Moment bounds for a square of two-orbital ions with 12 electrons

The cluster has eight orbitals and 12 electrons, with model parameters in eV:
- ions A, B, C and D: orbitals a and b at ε = 0; U = 2.5, J = 0.5
Each atom has Σ εᵢnᵢ + U Σ nᵢ↑nᵢ↓, plus Kanamori's (U − 5J/2)nᵢnⱼ − 2J Sᵢ·Sⱼ + J(c†ᵢ↑c†ᵢ↓cⱼ↓cⱼ↑ + h.c.) for each pair of its orbitals. The hopping −t Σσ (c†ᵢσ cⱼσ + h.c.) has t = 0.8 for A(a)–B(a), B(a)–C(a), C(a)–D(a) and A(a)–D(a); t = 0.4 for A(b)–B(b), B(b)–C(b), C(b)–D(b) and A(b)–D(b).

E(S) is this finite model's lowest energy with total spin S, measured from 20 eV, the rounded minimum without hopping. Do high-degree operators on single atoms or bilinears between atoms give the better lower bound?

Bounds are rounded outwards (lower ones down, upper ones up, after a tiny safety margin that can shift even round values). Gaps and percentages come from the printed numbers.

Writing n(s) for n electrons with spin s, the interacting atoms have these lowest energies at and near their fillings:
- A, B, C and D: 2(0) at 2; 2(1) at 1; 3(1/2) at 5; 4(0) at 10

Without hopping, a lowest state has 3(1/2) on A, 3(1/2) on B, 3(1/2) on C and 3(1/2) on D, at 5 + 5 + 5 + 5. With it, numerical eigenvectors give E(0) ≤ −3.0961, E(1) ≤ −2.5897 and E(2) ≤ −1.7946. For certified lower bounds we minimize ⟨H⟩ over symmetric moments that make ⟨X†Y⟩ positive semidefinite for X and Y in one list for the whole cluster, in a state annihilated by Σnᵢ − 12, by the total Sᶻ − S and S⁺, and by operators that lead to an impossible sector. The list always has 1, c, c† and the bilinears within each atom.

One route adds the bilinears between atoms, which gives the D, Q and G conditions. The other makes each interacting atom's density matrix positive, and adds the spin-½ parts of its cubic operators c†cc and quintic ones c†c†ccc, with adjoints, in which just one orbital, a hopping one, appears an odd number of times. For example, with A's orbitals numbered in order, the commutator of c₁↑ with that atom's energy is 2.5n₁↓c₁↑ + n₂↑c₁↑ + 1.5n₂↓c₁↑ − 0.5S⁻₂c₁↓ + 0.5c†₁↓c₂↓c₂↑. Spin dressing adds Sᶻc↑ + S⁻c↓, with an ion's spin and another atom's hopping electron.

constraints | moments for each S | seconds | E(0) ≥ | E(1) ≥ | E(2) ≥ | gap/|E(0)|
atomic density matrices | 44, 85, 85 | 0.3 | −4.801 | −4.001 | −2.401 | 55%
those + cubic | 100, 197, 197 | 0.7 | −3.445 | −3.020 | −1.952 | 11%
those + cubic + quintic | 220, 437, 437 | 1.4 | −3.272 | −2.939 | −1.952 | 5.7%
DQG | 114, 260, 260 | 0.9 | −3.1724 | −2.6523 | −1.8092 | 2.5%
DQG + atomic density matrices | 117, 265, 265 | 1.9 | −3.1724 | −2.6523 | −1.8092 | 2.5%
both routes | 277, 585, 585 | 4.0 | −3.1562 | −2.6472 | −1.8047 | 1.9%
both + spin dressing | 365, 773, 773 | 12 | −3.1440 | −2.6440 | −1.8029 | 1.5%

For the singlet, which hopping takes down to −3.10 eV, the atomic route leaves 2.3 times the gap that DQG does. The trial states put the triplet 506.4 meV above the singlet, and the table proves at least 452.1 meV. These are some uncertified optimal moments for S = 0, each rounded on its own, where a hop is Σσ (c†c + h.c.).

mean of | first row | with cubic | DQG | last row | trial state, symmetrized
electrons in A(a) | 1.500 | 1.448 | 1.495 | 1.496 | 1.500
electrons in A(b) | 1.500 | 1.552 | 1.505 | 1.504 | 1.500
spin squared on A | 0.750 | 0.733 | 0.743 | 0.731 | 0.726
hop A(a)–B(a) | 1.000 | 0.933 | 0.907 | 0.910 | 0.918
hop A(b)–B(b) | 1.000 | 0.824 | 0.845 | 0.854 | 0.865
spin product of A and B | −0.408 | −0.265 | −0.213 | −0.203 | −0.207

Scaling every hopping changes the comparison as follows.

S | factor | E(S) ≤ | with cubic | gap | DQG | gap
0 | 0.25 | −0.2892 | −0.498 | 72% | −0.3594 | 24%
0 | 0.5 | −1.0637 | −1.387 | 30% | −1.168 | 9.8%
0 | 2 | −7.6017 | −7.910 | 4.1% | −7.6379 | 0.48%
0 | 4 | −16.9914 | −17.218 | 1.3% | −17.0060 | 0.086%
1 | 0.25 | −0.2411 | −0.449 | 86% | −0.3183 | 32%
1 | 0.5 | −0.8779 | −1.240 | 41% | −0.981 | 12%
1 | 2 | −6.3924 | −6.809 | 6.5% | −6.4196 | 0.43%
1 | 4 | −14.2701 | −14.603 | 2.3% | −14.2830 | 0.090%
2 | 0.25 | −0.2294 | −0.2811 | 23% | −0.2405 | 4.8%
2 | 0.5 | −0.6960 | −0.801 | 15% | −0.7110 | 2.2%
2 | 2 | −4.1294 | −4.326 | 4.8% | −4.1409 | 0.28%
2 | 4 | −8.8917 | −9.114 | 2.5% | −8.8993 | 0.085%